CH₃ torsion in 5-methyloxolan-2-one: the A–E splitting

The CH₃ group of 5-methyloxolan-2-one (SMILES CC1CCC(=O)O1), in one puckered conformation, turns about its C–C bond. In cm⁻¹, on 2π-periodic functions,

H = −5.39 d²/dφ² + V, V = 1203(1 − cos 3φ)/2 + 4(1 − cos 6φ)/2.

V was fitted to MP2/def2-TZVP energies along a relaxed scan, and F = 5.39 comes from the reduced moment of inertia; the rounded numbers define H.

H mixes the waves exp(imφ) only within a class of m modulo 3. Let E_A and E_E be the lowest levels for m ≡ 0 and m ≡ 1, and bound δ = E_E − E_A. All claims are about this model, not about experiment.

Bounds, including derived ones, are rounded outwards (lower ones down, upper ones up). Widths, ratios and the difference of two Ritz values come from the printed numbers.

With c = cos 3φ, V = 605.5 − 601.5c − 4c² ≥ 0. The positive function exp(bc) has local energy Hψ/ψ = V + 48.51(bc − b²(1 − c²)). At b = 2.38 that is 330.72 − 486.0462c + 270.78c², least at c = 0.897, so by Barta's inequality both levels are at least 112.60.

In plane waves the diagonal is 5.39m² + 603.5, and m is coupled to m ± 3 by −300.75 and to m ± 6 by −1. For E_E keep the 5 waves m = −5, −2, 1, 4, 7, whose diagonal entries are 738.25, 625.06, 608.89, 689.74, 867.61. The lowest eigenvector of this block is about (0.276, 0.553, 0.627, 0.437, 0.180), and gives E_E ≤ 133.3.

Since V ≥ 0 and E_E ≤ 133.3, on the omitted waves H − E_E is at least the diagonal matrix 5.39m² − 133.3, which is 211.66 at m = −8, 405.7 at m = 10, 518.89 at m = −11 and 777.61 at m = 13, and larger beyond. Eliminating them (a Schur complement) therefore takes at most Σₘ H_am H_mb/(5.39m² − 133.3) from the block, as a matrix in a and b. The corners lose 300.75²/211.66 + 1²/518.89 = 427.34 at m = −5 and 300.75²/405.7 + 1²/777.61 = 222.95 at m = 7; the off-diagonal entries beside them lose 1.42 and 0.741, and the diagonal loses 0.00472 at m = −2 and 0.00246 at m = 4. With 43.6 subtracted from its diagonal, the lowered block has the positive pivots 267.3, 239.9, 185.4, 154.1, 4.8. So E_E ≥ 43.6.

Keeping more waves of least |m| in each class gives (fewer than 3 do not bound δ, and are left out):

waves | E_A | E_E | δ | width/final δ | time
3 | ≤ 201.3 | ≤ 205.6 | no bound | – | 4 ms
5 | [83.5, 131.2] | [43.6, 133.3] | [−88, 50] | 2.6×10⁷ | 20 ms
7 | [117.1, 119.6] | [116.3, 120.0] | [−3.3, 2.9] | 1200000 | 30 ms
9 | [118.327, 118.418] | [118.29, 118.46] | [−0.13, 0.14] | 51000 | 40 ms
11 | [118.3589, 118.3611] | [118.3583, 118.3625] | [−0.0028, 0.0036] | 1200 | 70 ms
13 | [118.359481, 118.359512] | [118.359478, 118.359546] | [−3.4×10⁻⁵, 6.5×10⁻⁵] | 19 | 80 ms
15 | [118.35948800, 118.35948828] | [118.35949326, 118.35949397] | [4.98×10⁻⁶, 5.97×10⁻⁶] | 0.19 | 100 ms
17 | [118.3594880479, 118.3594880496] | [118.3594933919, 118.3594933968] | [5.3423×10⁻⁶, 5.3489×10⁻⁶] | 0.0012 | 100 ms
19 | [118.359488048158, 118.359488048165] | [118.359493392649, 118.359493392672] | [5.344484×10⁻⁶, 5.344514×10⁻⁶] | 5.6×10⁻⁶ | 200 ms

With 3 waves the omitted floor, 194.04 at |m| = 6, is not above the rounded upper bound 201.3, so E_A has no Schur bound. Barta's bound misses E_A by 5.8, or 1100000 times δ, and the Schur bound overtakes it with 7 waves. The two levels' brackets separate with 15 waves. The difference of two Ritz values is no bound: with 13 waves it is 3.4×10⁻⁵. For 5-methyloxolan-2-one the splitting is 160.22 to 160.23 kHz, 9.92×10⁻⁷ of the free rotor's value 5.39 cm⁻¹.

Changing one thing at a time:

change | waves | E_A | δ | lower end/5.344484×10⁻⁶
CD₃ (F = 2.77) | 25 | [85.516, 85.517] | [1.728×10⁻⁹, 1.729×10⁻⁹] | 0.000323
CT₃ (F = 1.89) | 29 | [70.878, 70.879] | [4.482×10⁻¹², 4.483×10⁻¹²] | 8.39×10⁻⁷
cos 6φ term dropped | 19 | [117.67, 117.68] | [5.50489×10⁻⁶, 5.50492×10⁻⁶] | 1.03
coefficient 1203 lowered to 1000 | 17 | [107.74, 107.75] | [2.682×10⁻⁵, 2.683×10⁻⁵] | 5.02
coefficient 1203 raised to 1400 | 21 | [127.83, 127.84] | [1.252×10⁻⁶, 1.253×10⁻⁶] | 0.234

Without the term in cos 6φ H is Mathieu's operator with q = 1203/48.51 ≈ 24.7990. The deep-well formula 291.06·√(2/π)·q^(3/4)·exp(−4√q) gives 5.766×10⁻⁶, which is 1.05 times the certified 5.50489×10⁻⁶.

Gaps and ratios use the printed bounds unless stated. Intermediate decimals and uncertified values are each rounded from full precision. The final splitting is the row with 19 waves.